Spin-3/2 Ising model on the diamond lattice, with J₁, J₂ and D

The infinite diamond lattice has sites (0,0,0), (1,1,1), repeated with periods (2,2,0), (2,0,2) and (0,2,2), with metric R² = x² + y² + z². Each site has a doubled spin S = ±1 or ±3, and H = Σ J SᵢSⱼ + Σ D Sᵢ², counting each pair once, with couplings labelled by symmetry class.

class | R² | example | pairs per site
1 | 3 | (0,0,0) to (1,1,1) | 2
2 | 8 | (0,0,0) to (2,2,0) | 6

Bound the ground-state energy per site, E₀, for (J₁, J₂, D) = (3, 1, 5), (−3, 1, 6), (−4, 1, 1), (2, 2, −1), (3, 1, 1), (−5, 2, 5) and (3, 2, 3).

With spatial averages Q = ⟨S²⟩ and C = ⟨SᵢSⱼ⟩, the energy per site is E = 2J₁C₁ + 6J₂C₂ + DQ. An inequality that holds in every state of a small cluster can be averaged over all the cluster's symmetry images. That makes it a linear constraint on these moments in any configuration, periodic or not. Below, a, b, c, … are the values on a cluster's sites, in order, and brackets give the classes of their pairs. Each step adds a constraint that the last optimum violates, and minimizes E again. The steps were picked from a wider search, with the final certificate known.

For (3, 1, 5), E = 5Q + 6C₁ + 6C₂. Term by term, E ≥ −103 at the moments (Q, C₁, C₂) = (1, −9, −9).
On the pair a (0,0,0), b (2,2,0) [in class 2], ⟨(a+b)²⟩ = 2Q + 2C₂, so L₁ = Q + C₂ ≥ 0. It was −8 at the last optimum; now linear programming gives E ≥ −63 at (9, −9, −9).
On the triangle a (0,0,0), b (2,2,0), c (1,1,1) [ac, bc in class 1; ab in 2], ⟨(a+b+c)²⟩ = 3Q + 4C₁ + 2C₂ ≥ 1, as the sum is odd, so L₂ = −1 + 3Q + 4C₁ + 2C₂ ≥ 0. It was −28; now E ≥ −21 at (9, −2, −9).
On (2,−2,0), (0,0,0), (2,0,2) [all pairs in class 2], (a+b+c)² ≥ 1 gives L₃ = −1 + 3Q + 6C₂ ≥ 0. It was −28; now E ≥ −7 at (9, −13/3, −13/3).
On the sites of L₂, ab + ac + bc ≥ −9 in all 4³ states, so L₄ = 9 + 2C₁ + C₂ ≥ 0. It was −4; now E ≥ −13/3 at (19/3, −3, −3).
On the tetrahedron a (0,0,0), b (2,2,0), c (1,1,1), d (2,0,2) [ac, bc, cd in 1; ab, ad, bd in 2], ⟨(2a+2b+3c+2d)²⟩ = 21Q + 36C₁ + 24C₂ ≥ 1, so L₅ = −1 + 21Q + 36C₁ + 24C₂ ≥ 0. It was −48; now E ≥ 1 at (1, −1/3, −1/3).
On the centred tetrahedron a (0,0,0), b (2,2,0), c (1,1,1), d (2,0,2), e (0,2,2) [ac, bc, cd, ce in 1; ab, ad, ae, bd, be, de in 2], ⟨(a+b+c+d+e)²⟩ = 5Q + 8C₁ + 12C₂ ≥ 1, so L₆ = −1 + 5Q + 8C₁ + 12C₂ ≥ 0. It was −8/3; now E ≥ 2 at (1, −1/2, 0).
The certificate is E − 2 = (3/4)L₂ + (3/8)L₆ + (7/8)(−1 + Q), in which no term is negative. From above, a search of periodic cells suggests S = −1 where x + y − z ≡ 0, 5 mod 8; otherwise S = +1 (4-site cell). Per cell SᵢSⱼ sums to −4 over 8 and 0 over 24 pairs, which matches the optimum, so E₀ = 2.
Relative to the ordering energy (a uniformly random configuration’s energy minus this one’s), 25 − 2 = 23, the gap went 457%, 283%, 100%, 39%, 28%, 4.3%, 0, and dropping one constraint reopens it to 0.87% (L₂) or 4.3% (L₆). For general couplings the multipliers are (3J₁ − 6J₂)/4 on L₂, (6J₂ − J₁)/8 on L₆ and (6J₂ + 8D − 13J₁)/8 on (−1 + Q). Varying D alone, the proof holds for D ≥ 33/8.

For (−3, 1, 6), E = 6Q − 6C₁ + 6C₂. With L₁ to L₆, E ≥ −50 at (1, 9, −1/3).
On (0,0,0), (1,1,1) [in class 1], ⟨(b−a)²⟩ = 2Q − 2C₁, so L₇ = Q − C₁ ≥ 0. It was −8; now E ≥ −26 at (9, 9, −13/3).
On the sites of L₂, (a+b−c)² ≥ 1 gives L₈ = −1 + 3Q − 4C₁ + 2C₂ ≥ 0. It was −56/3; now E ≥ 2 at (1, 1/3, −1/3).
On the sites of L₆, ⟨(a+b−c+d+e)²⟩ = 5Q − 8C₁ + 12C₂ ≥ 1, so L₉ = −1 + 5Q − 8C₁ + 12C₂ ≥ 0. It was −8/3; now E ≥ 3 at (1, 1/2, 0).
The certificate is E − 3 = (3/4)L₈ + (3/8)L₉ + (15/8)(−1 + Q). Take S = −1 where x + y − z ≡ 0, 1 mod 8; otherwise S = +1 (4-site cell). Per cell SᵢSⱼ sums to 4 over 8 and 0 over 24 pairs, which matches the optimum, so E₀ = 3.
Relative to the ordering energy, 30 − 3 = 27, the gap went 196%, 107%, 3.7%, 0, and dropping one constraint reopens it to 3.7% (L₈) or 3.7% (L₉). The simpler choice of S = −3 everywhere has moments (9, 9, 9), so the certificate's nonzero terms are L₈ = 8, L₉ = 80 and −1 + Q = 8, and it lies (3/4)·8 + (3/8)·80 + (15/8)·8 = 51 above the lower bound.

For (−4, 1, 1), E = Q − 8C₁ + 6C₂. With L₁ to L₉, E ≥ −41 at (9, 7, 1).
On the sites of L₂, ab − ac − bc ≥ −9 in all 4³ states, so L₁₀ = 9 − 2C₁ + C₂ ≥ 0. It was −4; now E ≥ −29 at (9, 4, −1).
On the sites of L₆, ⟨(a+b−2c+d+e)²⟩ = 8Q − 16C₁ + 12C₂, so L₁₁ = 2Q − 4C₁ + 3C₂ ≥ 0. It was −1; now E ≥ −27 at (9, 9/2, 0).
The certificate is E + 27 = 2L₁₁ + 3(9 − Q). Take S = −3 where x + y − z ≡ 0, 1 mod 8; otherwise S = +3 (4-site cell). Per cell SᵢSⱼ sums to 36 over 8 and 0 over 24 pairs, which matches the optimum, so E₀ = −27.
Relative to the ordering energy, 5 + 27 = 32, the gap went 44%, 6.3%, 0, and dropping one constraint reopens it to 6.3% (L₁₁). For general couplings the multipliers are −3J₁ − 12J₂ on L₁₀, J₁ + 6J₂ on L₁₁ and 2J₁ + 12J₂ − D on (9 − Q). Varying J₂ alone, the proof holds for 3/4 ≤ J₂ ≤ 1.

For (2, 2, −1), E = −Q + 4C₁ + 12C₂. With L₁ to L₁₁, E ≥ −53 at (9, 0, −11/3).
On the regular tetrahedron a (0,0,0), b (−2,2,0), c (−2,0,2), d (0,2,2) [all pairs in class 2], ⟨(a+b+c+d)²⟩ = 4Q + 12C₂, so L₁₂ = Q + 3C₂ ≥ 0. It was −2; now E ≥ −49 at (9, −1, −3).
On the sites of L₆, ⟨(2a+2b+c+2d+2e)²⟩ = 17Q + 16C₁ + 48C₂ ≥ 1, so L₁₃ = −1 + 17Q + 16C₁ + 48C₂ ≥ 0. It was −8; now E ≥ −47 at (9, −3/2, −8/3).
On the centred tetrahedron a (0,0,0), b (2,2,0), c (1,1,1), d (2,0,2), e (0,2,2), add these lines, whose means follow the arrows:
  ac + bc + cd + ce → 4C₁
  ab + ad + ae + bd + be + de → 6C₂
Over 4⁵ states the least sum is −18, so L₁₄ = 9 + 2C₁ + 3C₂ ≥ 0. It was −2; now E ≥ −45 at (9, 0, −3).
The certificate is E + 45 = 2L₁₂ + 2L₁₄ + 3(9 − Q). Take S = −3 where y ≡ 0, 1 mod 4; otherwise S = +3 (4-site cell). Per cell SᵢSⱼ sums to 0 over 8 and −72 over 24 pairs, which matches the optimum, so E₀ = −45.
Relative to the ordering energy, −5 + 45 = 40, the gap went 20%, 10%, 5.0%, 0, and dropping one constraint reopens it to 5.0% (L₁₂) or 5.0% (L₁₄). As C₁ = −(1/2)L₁₂ + (1/2)L₁₄ − (1/2)(9 − Q), any configuration within ε of E₀ has −(1/4)ε ≤ C₁ ≤ (1/4)ε.

For (3, 1, 1), E = Q + 6C₁ + 6C₂. With L₁ to L₁₄, E ≥ −404/21 at (163/21, −9/2, 0).
On the sites of L₆, ⟨(a+b+2c+d+e)²⟩ = 8Q + 16C₁ + 12C₂, so L₁₅ = 2Q + 4C₁ + 3C₂ ≥ 0. It was −52/21; now E ≥ −18 at (9, −9/2, 0).
The certificate is E + 18 = (3/4)L₄ + (5/4)L₁₄ + (1/2)L₁₅. Take S = −3 where x + y − z ≡ 0, 5 mod 8; otherwise S = +3 (4-site cell). Per cell SᵢSⱼ sums to −36 over 8 and 0 over 24 pairs, which matches the optimum, so E₀ = −18.
Relative to the ordering energy, 5 + 18 = 23, the gap went 5.4%, 0, and dropping one constraint reopens it to 8.7% (L₁₄) or 5.4% (L₁₅). Dropping just L₄ costs nothing. As Q = 9 − (3/4)L₄ − (1/4)L₁₄ + (1/2)L₁₅, and Q ≤ 9 always, any configuration within ε of E₀ has 9 − ε ≤ Q ≤ 9.

For (−5, 2, 5), E = 5Q − 10C₁ + 12C₂. With L₁ to L₁₅, E ≥ −6 at (9, 7/2, −4/3).
On the sites of L₁₄, add:
  9c² + 3(a² + b² + d² + e²) → 21Q
  −12(ac + bc + cd + ce) → −48C₁
  8(ab + ad + ae + bd + be + de) → 48C₂
Over 4⁵ states the least sum is −27, so L₁₆ = 9 + 7Q − 16C₁ + 16C₂ ≥ 0. It was −16/3; now E ≥ −4 at (9, 5/2, −2).
On a cluster of 8 sites, optimized weights (not listed), checked on all 4⁸ states, give L₁₇ = 99 + 36Q − 92C₁ + 105C₂ ≥ 0. It was −17; now E ≥ −275/73 at (521/73, 174/73, −95/73).
The certificate is E + 275/73 = (133/292)L₉ + (93/292)L₁₆ + (1/73)L₁₇. Take S = −1 at (3,1,−1), (0,0,0), (5,1,1), (0,0,4); S = +1 at (−1,3,1), (−4,2,2), (4,2,2), (1,3,3); S = −3 at (2,0,−2), (1,3,−1), (−4,0,0), (2,2,0), (6,2,0), (1,1,1), (7,3,1), (0,2,2), (−1,1,3), (5,3,3); otherwise S = +3, with periods (0,4,0), (2,0,6), (8,0,−4) (28-site cell). Per cell SᵢSⱼ sums to 128 over 56 and −200 over 168 pairs, and the moments are (47/7, 16/7, −25/21), so −275/73 ≤ E₀ ≤ −25/7. The gap, (93/292)·(8/21) + (1/73)·(38/7) = 100/511, comes from L₁₆ = 8/21 and L₁₇ = 38/7. The search did not close it.
Relative to the ordering energy, 25 + 25/7 = 200/7, the gap went 8.5%, 1.5%, 0.68%, and dropping one constraint widens it to 8.0% (L₉), 2.1% (L₁₆) or 1.5% (L₁₇). The simpler choice of S = −1 where 2y − z ≡ 0, 11 mod 16; S = +1 for 3, 8; S = −3 for 1, 4, 7, 10, 13, 14; otherwise S = +3 (16-site cell) has moments (7, 2, −3/2), so the certificate's nonzero terms are L₁₆ = 2 and L₁₇ = 19/2, and it lies (93/292)·2 + (1/73)·(19/2) = 56/73 above the lower bound.

For (3, 2, 3), E = 3Q + 6C₁ + 12C₂. With L₁ to L₁₇, E ≥ −57/5 at (37/5, −6/5, −11/5).
On a cluster of 8 sites, optimized weights (not listed), checked on all 4⁸ states, give L₁₈ = 45 + 24Q + 38C₁ + 81C₂ ≥ 0. It was −6/5; now E ≥ −45/4 at (37/5, −51/40, −43/20).
The certificate is E + 45/4 = (5/8)L₁₄ + (1/8)L₁₈. Take S = −1 at (0,0,0), (−2,2,0), (−1,1,3), (1,3,3); S = +1 at (3,1,−1), (−5,3,1), (6,0,2), (4,2,2); S = −3 at (0,2,−2), (1,3,−1), (4,0,0), (−6,2,0), (−3,1,1), (1,1,1), (5,1,1), (−2,0,2), (2,0,2), (5,3,3), (−2,2,4), (−1,3,5); otherwise S = +3, with periods (0,4,0), (2,0,6), (10,0,−2) (32-site cell). Per cell SᵢSⱼ sums to −72 over 64 and −400 over 192 pairs, and the moments are (7, −9/8, −25/12), so −45/4 ≤ E₀ ≤ −43/4. The gap, (5/8)·(1/2) + (1/8)·(3/2) = 1/2, comes from L₁₄ = 1/2 and L₁₈ = 3/2. The search did not close it.
Relative to the ordering energy, 15 + 43/4 = 103/4, the gap went 2.5%, 1.9%, and dropping one constraint widens it to 6.8% (L₁₄) or 2.5% (L₁₈). The simpler choice of S = −1 where 2x + z ≡ 1 mod 10; S = +1 for 6; S = −3 for 0, 2, 5, 7; otherwise S = +3 (10-site cell) has moments (37/5, −9/5, −9/5), so the certificate's nonzero term is L₁₈ = 42/5, and it lies (1/8)·(42/5) = 21/20 above the lower bound.

The searches whose results were kept took 10 s.